Casimir bounds for Mn₁₀ as a 10-site fragment of the triangular lattice

Sites 1, 5…10 are Mn³⁺ (s = 2); sites 2, 3, 4 are Mn²⁺ (s = 5/2). H = Σ J Sᵢ·Sⱼ over 11 bonds (model values, cm⁻¹):
J = 6 on 3–4, 5–6, 7–8, 8–10
J = 4 on 1–3, 5–7, 6–7, 9–10
J = −2 on 1–2, 4–5, 4–6
Bound E₀, the lowest of its 1.7×10⁷ energies, by splitting H into solvable pieces.

Bounds are rounded outwards (lower ones down, upper ones up). Gaps, the slack and its shares come from the printed numbers.

If H is a sum of pieces, E₀ is at least the sum of their lowest eigenvalues. S(A) sums the spins on the sites A, so S(A)² = Σ s(s+1) + 2Σ Sᵢ·Sⱼ. Two such spins of sizes a and b, coupled to c (written a ⊗ b → c), have S(A)·S(B) = [c(c+1) − a(a+1) − b(b+1)]/2. Images are under (5 6).

Minimizing each bond, E₀ ≥ −3×2×2×(5/2) − 4×2×(5/2 + 1) − 6×(5/2)×(5/2 + 1) − 3×6×2×(2 + 1) − 3×4×2×(2 + 1) = −290.5. That would need S₇·S(5,6,8) = −3×6 = −18, below its minimum −14.

A star is a site with some of its neighbours. A linear program shares the couplings among stars:
  4 S₇·S(5,6,8) ≥ −4×2×(6 + 1) = −56
  4 S₃·S(1,4) ≥ −4×(5/2)×(9/2 + 1) = −55
  2 S₈·S(7,10) ≥ −2×2×(4 + 1) = −20
  4 S₁₀·S(8,9) ≥ −4×2×(4 + 1) = −40
  −2 S₁·S₂ ≥ −2×2×(5/2) = −10
  2 S₃·S₄ ≥ −2×(5/2)×(5/2 + 1) = −17.5
  −2 S₄·S₅ ≥ −2×(5/2)×2 = −10; likewise S₄·S₆
  6 S₅·S₆ ≥ −6×2×(2 + 1) = −36
Pairs in several pieces get their full J: 4 + 2 = 6 on 3–4, 7–8, 8–10 (and pairs equivalent by symmetry). So E₀ ≥ −56 − 55 − 20 − 40 − 10 − 17.5 − 2×10 − 36 = −254.5. No weights do better: ⟨Sᵢ·Sⱼ⟩ = 5 on 1–2, 4–5, 4–6; −5 on 1–3; −8.75 on 3–4; −6 on 5–6, 7–8, 9–10; −4 on 5–7, 6–7, 8–10 obeys all such inequalities at this energy. But it makes S(5,6,7)² = 18 + 2×(−6 − 2×4) = −10, below its minimum 0.

Adding triangles:
  4 S₃·S(1,4) ≥ −4×(5/2)×(9/2 + 1) = −55
  2 S(5,6,7)² ≥ 0
  6 S₈·S(7,10) ≥ −6×2×(4 + 1) = −60
  −2 S₁·S₂ ≥ −2×2×(5/2) = −10
  2 S₃·S₄ ≥ −2×(5/2)×(5/2 + 1) = −17.5
  −2 S₄·S₅ ≥ −2×(5/2)×2 = −10; likewise S₄·S₆
  2 S₅·S₆ ≥ −2×2×(2 + 1) = −12
  4 S₉·S₁₀ ≥ −4×2×(2 + 1) = −24
Pairs in several pieces get their full J: 4 + 2 = 6 on 3–4, 5–6 (and pairs equivalent by symmetry). Subtract the squares' s(s+1) terms, 6×6 = 36. So E₀ ≥ −55 − 60 − 10 − 17.5 − 2×10 − 12 − 24 − 36 = −234.5. Bicliques such as S(4,7)·S(5,6) gain nothing.

S(A)², S(B)² and S(A)·S(B) commute, so mixed pieces are solvable too, bonded or not:
  −2 S(4,8)·S(5,6) + 2 S(5,6)² is least at 9/2 ⊗ 2 → 13/2: −2×9 + 2×6 = −6
  4 S₇·S(5,6,8) + S(5,6,8)² is least at 2 ⊗ 4 → 2: 4×(−10) + 20 = −20
  4 S₃·S(1,4) ≥ −4×(5/2)×(9/2 + 1) = −55
  2 S₈·S(7,10) ≥ −2×2×(4 + 1) = −20
  4 S₁₀·S(8,9) ≥ −4×2×(4 + 1) = −40
  −2 S₁·S₂ ≥ −2×2×(5/2) = −10
  2 S₃·S₄ ≥ −2×(5/2)×(5/2 + 1) = −17.5
Pairs in several pieces get their full J: 4 + 2 = 6 on 3–4, 5–6, 7–8, 8–10; 2 − 2 = 0 on 5–8. Subtract the squares' s(s+1) terms, 7×6 = 42. So E₀ ≥ −6 − 20 − 55 − 20 − 40 − 10 − 17.5 − 42 = −210.5.

Any state's mean energy bounds E₀ from above. A collinear state with 3, 7, 10 down frustrates 5–6 and gives −37.5 − 2×24 − 20 − 3×16 − 3×10 + 24 = −159.5. In a coupled state Sᵢ acts as gᵢS(A) (projection theorem), with g = 1 at first. Joining A to B adds the energy K times the product S(A)·S(B), where K = Σ J gᵢgⱼ over the bonds between them:
  Align S(1,4) to 9/2: g = 4/9 for s = 2 and 5/9 for s = 5/2.
  Align S(8,9) to 4: g = 1/2.
  S(8,9) with S₁₀, 4 ⊗ 2 → 2: product (6 − 20 − 6)/2 = −10, K = 6×(1/2) + 4×(1/2) = 5, energy −50; g scales by (20 − 10)/6 = 5/3 and −2/3.
  S₅ with S₆, 2 ⊗ 2 → 1: product (2 − 6 − 6)/2 = −5, K = 6, energy −30; g scales by 1/2 and 1/2.
  S(5,6) with S(8,9,10), 1 ⊗ 2 → 3: product (12 − 2 − 6)/2 = 2, K = 0, energy 0; g scales by (2 + 2)/12 = 1/3 and 2/3.
  S(5,6,8,9,10) with S₇, 3 ⊗ 2 → 1: product (2 − 12 − 6)/2 = −8, K = 2×4×(1/6) + 6×(5/9) = 14/3, energy −112/3; g scales by (12 − 8)/2 = 2 and −1.
  S(1,4) with S₃, 9/2 ⊗ 5/2 → 2: product (6 − 24.75 − 8.75)/2 = −13.75, K = 4×(4/9) + 6×(5/9) = 46/9, energy −1265/18; g scales by (24.75 − 13.75)/6 = 11/6 and −5/6.
  S₂ with S(5…10), 5/2 ⊗ 1 → 7/2: product (15.75 − 8.75 − 2)/2 = 2.5, K = 0, energy 0; g scales by (8.75 + 2.5)/15.75 = 5/7 and 2/7.
  S(1,3,4) with S(2,5…10), 2 ⊗ 7/2 → 11/2: product (35.75 − 6 − 15.75)/2 = 7, K = −2×(5/7)×(22/27) − 2×2×(2/21)×(55/54) = −880/567, energy −880/81.
So E₀ ≤ −50 − 30 − 112/3 − 1265/18 − 880/81 < −198.47, with S = 11/2.

method | certified E₀ | relative gap to −202.67
11 bonds | ≥ −290.50 | 43%
+ 20 stars | ≥ −254.50 | 26%
+ 2 triangles | ≥ −234.50 | 16%
+ 1 biclique | ≥ −234.50 | 16%
7 pieces as above | ≥ −210.50 | 3.9%
SDP, ⟨O†O⟩ ≥ 0 for O linear in the spins (37 moments, <0.1 s) | ≥ −248.56 | 23%
SDP, O quadratic (776 moments, 0.7 s) | ≥ −203.84 | 0.58%
collinear | ≤ −159.50 | 21%
coupled | ≤ −198.47 | 2.1%
matrix-product state (80 multiplets kept, S = 13/2, 4 s) | ≤ −202.67 | 0

Uncertified ⟨Sᵢ·Sⱼ⟩, averaged over images, in the matrix-product state (coupled state in brackets): 4.73 (4.07) on 1–2, −5.72 (−6.11) on 1–3, −7.81 (−7.64) on 3–4, 2.13 (0.68) on 4–5, −3.00 (−5.00) on 5–6, −2.40 (−1.33) on 5–7, −4.84 (−4.44) on 7–8, −4.77 (−5.00) on 8–10, −5.02 (−5.00) on 9–10. The last split's slack, −202.67 + 210.5 = 7.83, divides among its pieces by how far their means in that state (from unrounded correlations) exceed their minima:
piece | mean | minimum | share with images
−2 S(4,8)·S(5,6) + 2 S(5,6)² | −3.86 | −6 | 27%
2 S₃·S₄ | −15.6 | −17.5 | 24%
4 S₃·S(1,4) | −54.12 | −55 | 11%
4 S₁₀·S(8,9) | −39.18 | −40 | 10%
4 S₇·S(5,6,8) + S(5,6,8)² | −19.20 | −20 | 10%
2 S₈·S(7,10) | −19.23 | −20 | 10%
−2 S₁·S₂ | −9.46 | −10 | 7%
Rounding makes the shares total 99%.